The binding threshold of a well with an algebraic tail in three dimensions

(a) A particle in three dimensions has H = −∇² + V with V = gP and P = 1/(1 + r²)² − 2/(1 + r²)³ (ħ²/2m = 1). Enclose the coupling g* > 0 above which it has a negative level with angular momentum ℓ = 1.
(b) As in (a), with ℓ = 3.

Bounds are rounded outwards (lower ones down, upper ones up). Gaps and percentages come from the rounded numbers as printed.

(a) Writing ψ = rYf(r), with Y a spherical harmonic, makes f a radial function in 5 dimensions, with ∇²f = f″ + 4f′/r and weight r⁴. Put y = 1/(1 + r²) ∈ (0, 1], so that y′ = −2ry², r² = 1/y − 1 and P = y² − 2y³. For real W(r), integrating ‖f′ + Wf‖² by parts gives H = A†A + U, with A = d/dr + W and U = V + div W − W², where div W = W′ + 4W/r. As A†A ≥ 0, H ≥ inf U, and a number lies under U if the difference can be written with no negative term. If U ≥ 0 at some g, nothing binds there or at any smaller g.

At g = 45, W = r(3y + 7y²) has
  div W = 9y + 13y² + 28y³ and W² = 9y + 33y² + 7y³ − 49y⁴
  U = 25y² − 69y³ + 49y⁴ = 49y²(y − 69/98)² + 139y²/196 ≥ 0
so g* ≥ 45.

At g = 47, W = r(5y/2 + 10y² − 3y³) has
  div W = 15y/2 + 15y² + 43y³ − 18y⁴ and W² = 25y/4 + 175y²/4 + 35y³ − 145y⁴ + 69y⁵ − 9y⁶
  U = 5y/4 + 73y²/4 − 86y³ + 127y⁴ − 69y⁵ + 9y⁶ = y(y − 2/3)²[(1 − y)[y(48 − 9y) + 1] + 1] + 13y/36 + y²/36 ≥ 0
so g* ≥ 47.

Take f = φ = y⁴. Averaging over the normalized φ², ⟨yⁿ⁺¹⟩/⟨yⁿ⟩ = (2n + 11)/(2(n + 8)), so ⟨y⟩ = 11/16, ⟨y²⟩ = 143/288 and ⟨y³⟩ = 143/384. Then
  kinetic = ⟨64y − 64y²⟩ = 44 − 286/9 = 110/9
  potential/g = ⟨y² − 2y³⟩ = 143/288 − 143/192 = −143/576
so it binds once g > (110/9)/(143/576) = 640/13, and g* ≤ 640/13 < 49.24.

So 47.00 ≤ g* ≤ 49.24, a gap of 4.6% of g* itself. Numerically (uncertified) g* ≈ 48.726. On the same scale the lower bounds 45.00 and 47.00 miss it by 7.6% and 3.5%, and the upper by 1.1%.

(b) Writing ψ = r³Yf(r), with Y a spherical harmonic, makes f a radial function in 9 dimensions, with ∇²f = f″ + 8f′/r and weight r⁸. For real W(r), integrating ‖f′ + Wf‖² by parts gives H = A†A + U, with A = d/dr + W and U = V + div W − W², where div W = W′ + 8W/r.

At g = 177, W = r(7y + 14y²) has
  div W = 49y + 84y² + 56y³ and W² = 49y + 147y² − 196y⁴
  U = 114y² − 298y³ + 196y⁴ = 196y²(y − 149/196)² + 143y²/196 ≥ 0
so g* ≥ 177.

Take f = φ = y⁹. Averaging over the normalized φ², ⟨yⁿ⁺¹⟩/⟨yⁿ⟩ = (2n + 27)/(2(n + 18)), so ⟨y⟩ = 3/4, ⟨y²⟩ = 87/152 and ⟨y³⟩ = 2697/6080. Then
  kinetic = ⟨324y − 324y²⟩ = 243 − 7047/38 = 2187/38
  potential/g = ⟨y² − 2y³⟩ = 87/152 − 2697/3040 = −957/3040
so it binds once g > (2187/38)/(957/3040) = 58320/319, and g* ≤ 58320/319 < 182.83.

So 177.00 ≤ g* ≤ 182.83, a gap of 3.2% of g* itself. Numerically (uncertified) g* ≈ 182.184. On the same scale the lower bound misses it by 2.8%, and the upper by 0.35%.